N–H stretches of bromoamine with 2 quanta

In bromoamine (SMILES NBr), take 2 N–H bonds that share their N atom, and no other motion. With Δrᵢ a bond's extension and Morse parameters a = 2.14 Å⁻¹, let xᵢ = aᵢΔrᵢ ∈ ℝ, pᵢ = −i∂/∂xᵢ and yᵢ = 1 − exp(−xᵢ). Masses, angles and B3LYP/def2-TZVPP force constants, rounded, give in cm⁻¹

H = 82.1(p₁² + p₂²) − 2.98p₁p₂ + 37600(y₁² + y₂²) − 460y₁y₂.

With eigenvalues E₀ ≤ E₁ ≤ … counted by multiplicity, enclose the cluster E₃ to E₅, in which the bonds share 2 quanta. All claims are about this model, not about experiment.

Bounds, including derived ones and the highest Ritz value, are rounded outwards (lower ones down, upper ones up), and the fraction paid for each cross term is rounded up. Percentages come from the printed numbers.

Uncoupled, the Morse levels are 3513.949(v + ½) − 82.1(v + ½)². In products of those states the cluster's diagonal energies are 10006.9 for |20⟩, |02⟩; 10170.1 for |11⟩. Moving one quantum gives elements such as ⟨20|H|11⟩ = −54.0; for harmonic bonds 1 and 2 with a single quantum it would be −1.49·21.40 − 230/21.40 = −42.6, where 21.40 is √(37600/82.1). The eigenvalues of this block are the usual local-mode estimate, and are not bounds.

To count levels, pay for each cross term out of its two squares (2|ab| ≤ a² + b²). That leaves 0.981 of the pᵢ² terms and 0.993 of the yᵢ² terms, so H is at least a sum of Morse oscillators with levels 3468.204(v + ½) − 80.5401(v + ½)². It gives E₃ ≥ 9881.1, which is 93.9 too low. But it has just 6 states with at most 2 quanta, and the lowest of the others, |03⟩, proves E₆ ≥ 12866.

That is 2666 above the highest Ritz value in those 6 products, 10200.10, so Temple's inequality, with that Ritz vector's variance, gives E₅ ≥ 10199.41. For the other levels it would divide by spacings inside the cluster. Lehmann's method needs only the outer gap: if (H − λ)(H − 12866) is negative on a j-dimensional space, then E_(6−j) > λ. The table gives the distance between Lehmann's and Ritz's bounds before rounding (but with their floating-point margins), for three levels and for the widest in the cluster, which is also given relative to the cluster's spread of 225.

quanta in the basis | functions | E₀ | E₃ | E₅ | widest | widest/spread | time
≤ 2 | 6 | 0.0042 | 0.44 | 0.68 | 0.68 | 0.30% | 20 ms
≤ 4 | 15 | 3.9×10⁻⁵ | 0.086 | 0.046 | 0.086 | 0.038% | 20 ms
≤ 6 | 28 | 7.8×10⁻⁷ | 0.0019 | 0.00079 | 0.0019 | 0.00084% | 20 ms
≤ 8 | 45 | 7.7×10⁻⁸ | 6.0×10⁻⁵ | 2.6×10⁻⁵ | 6.0×10⁻⁵ | 2.7×10⁻⁵% | 30 ms

The best enclosures are 3472.58508 ≤ E₀ ≤ 3472.58509 and the following. The last column is the Ritz state's weight on products with all quanta in one bond, uncertified.

level | enclosure | block's eigenvalue | which is | weight
E₃ | [9975.03472, 9975.03479] | 9975.214 | too high | 0.87
E₄ | [10008.5037, 10008.5039] | 10008.788 | too high | 1.00
E₅ | [10199.7256, 10199.7258] | 10200.021 | too high | 0.13

The same calculation encloses the lower clusters. The lowest 2 levels of a cluster span [79.304, 79.305] with 1 quantum and [33.468, 33.470] with 2. So for these N–H bonds the span provably shrinks from 1 to 2 quanta.

Gaps and ratios use the printed bounds unless stated. Intermediate decimals and uncertified values are each rounded from full precision.